Three proposed lower bounds for three attracting masses, 7, 9 and 9

In the 3D continuum (ħ = 1), three particles with masses 7, 9 and 9 have
H = p₁²/14 + p₂²/18 + p₃²/18 − 5/r₁₂ − 2/r₁₃ − 2/r₂₃.
E is the bottom of the spectrum at zero total momentum, with no exchange symmetry imposed.
Test these claims.
(a) Pair 12 has at least −1575/32, and particle 3, with reduced mass 5.76, is bound best when the pair is one point, so E ≥ −1575/32 − 5.76·4²/2.
(b) Replace each −g/r by its tangent in r², −3g/(2d) + gr²/(2d³), with g/d³ = 20mᵢmⱼ. All six modes then have frequency √500, so E ≥ 3√500 − 1.5·(31500^(1/3) + 5040^(1/3) + 6480^(1/3)).
(c) The local energy of exp(−315r₁₂/32 − 63r₁₃/16 − 9r₂₃/2) is at least its value for a large triangle, where the 1/r terms vanish and no cosine exceeds 1: E ≥ (−1575/32 − 63/8 − 9 − 2835/128 − 315/16 − 63/8)/4.

Final and intermediate bounds are rounded outwards (lower ones down, upper ones up) unless marked otherwise, with their coefficients rounded in the safe direction. Gaps come from the printed bounds.

1. A trial state. Any state's mean energy bounds E from above. Put r₁₂ = x + y, r₁₃ = x + z, r₂₃ = y + z, with volume r₁₂r₁₃r₂₃ dx dy dz. For the weight exp(−αx − βy − γz), let Π = αβγ. In units of 1/Π³, the overlap (the integral of 1) is 2(α + β + γ)(αβ + αγ + βγ) − 4Π, and the integral of 1/r₁₂ is 2α²β² + (α + β + γ)Π. By parts, ψ = e^(−F) has ⟨p²⟩ = ⟨∇²F⟩/2. Take ψ = exp(−r₁₂ − r₁₃/2 − r₂₃/2).
ψ² has (α, β, γ) = (3, 3, 2), Π = 18 and overlap 2·8·21 − 4·18 = 264. 1/r₁₂ gives 2·9² + 144 = 306, 1/r₁₃ gives 2·6² + 144 = 216 and 1/r₂₃ gives 2·6² + 144 = 216.
Then p₁² gives 306 + (1/2)·216 = 414, p₂² gives 306 + (1/2)·216 = 414 and p₃² gives (1/2)·216 + (1/2)·216 = 216. The kinetic energy is (1/14)·414 + (1/18)·414 + (1/18)·216 = 452/7 and the net attraction is 5·306 + 2·216 + 2·216 = 2394.
Multiplying the exponents by λ gives ⟨H⟩ ≤ 0.2446λ² − 9.068λ. At λ ≈ 18.54, E ≤ −9.068²/(4·0.2446) ≤ −84.0.

2. A bound that holds. Each of these momenta is conjugate to its pair's separation, and is squared using p₁ + p₂ + p₃ = 0:
k₁₂ = 0.55p₁ − 0.45p₂, k₁₂² = 0.55p₁² + 0.45p₂² − 0.2475p₃²
k₁₃ = p₁/3 − 2p₃/3, k₁₃² = p₁²/3 − 2p₂²/9 + 2p₃²/3
k₂₃ = p₂/4 − 3p₃/4, k₂₃² = −3p₁²/16 + p₂²/4 + 3p₃²/4
The kinetic energy is at least 0.116k₁₂² + 0.0568k₁₃² + 0.0618k₂₃², term by term:
p₁²: 0.55·0.116 + (1/3)·0.0568 − (3/16)·0.0618 ≤ 1/14
p₂²: 0.45·0.116 − (2/9)·0.0568 + (1/4)·0.0618 ≤ 1/18
p₃²: −0.2475·0.116 + (2/3)·0.0568 + (3/4)·0.0618 ≤ 1/18
As ak² − g/r ≥ −g²/(4a), E ≥ −(25/0.116 + 4/0.0568 + 4/0.0618)/4 ≥ −87.7.

3. The claims.
(a) comes to −95.3 (rounded down), and is sound. In Jacobi coordinates the kinetic energy has no cross term, and at fixed r₁₂ the outer part can be shared as 2 : 2 between two atoms.
(b) comes to −34.0 (rounded down), and is false: the trial state lies at least 50 below it. −1/r is concave in r², so its tangents lie above it, and the number is an upper bound.
(c) comes to −29.0 (rounded down), and is false: the trial state lies at least 55 below it. Those exponents are half the cusp values, so −5/(2r₁₂) − 1/r₁₃ − 1/r₂₃ is left over and the local energy has no lower bound.

Result: −87.7 ≤ E ≤ −84.0. Relative to the trial state's total binding, 84.0, the gaps are 4.4% (shared kinetic energy) and 13.5% (claim (a)).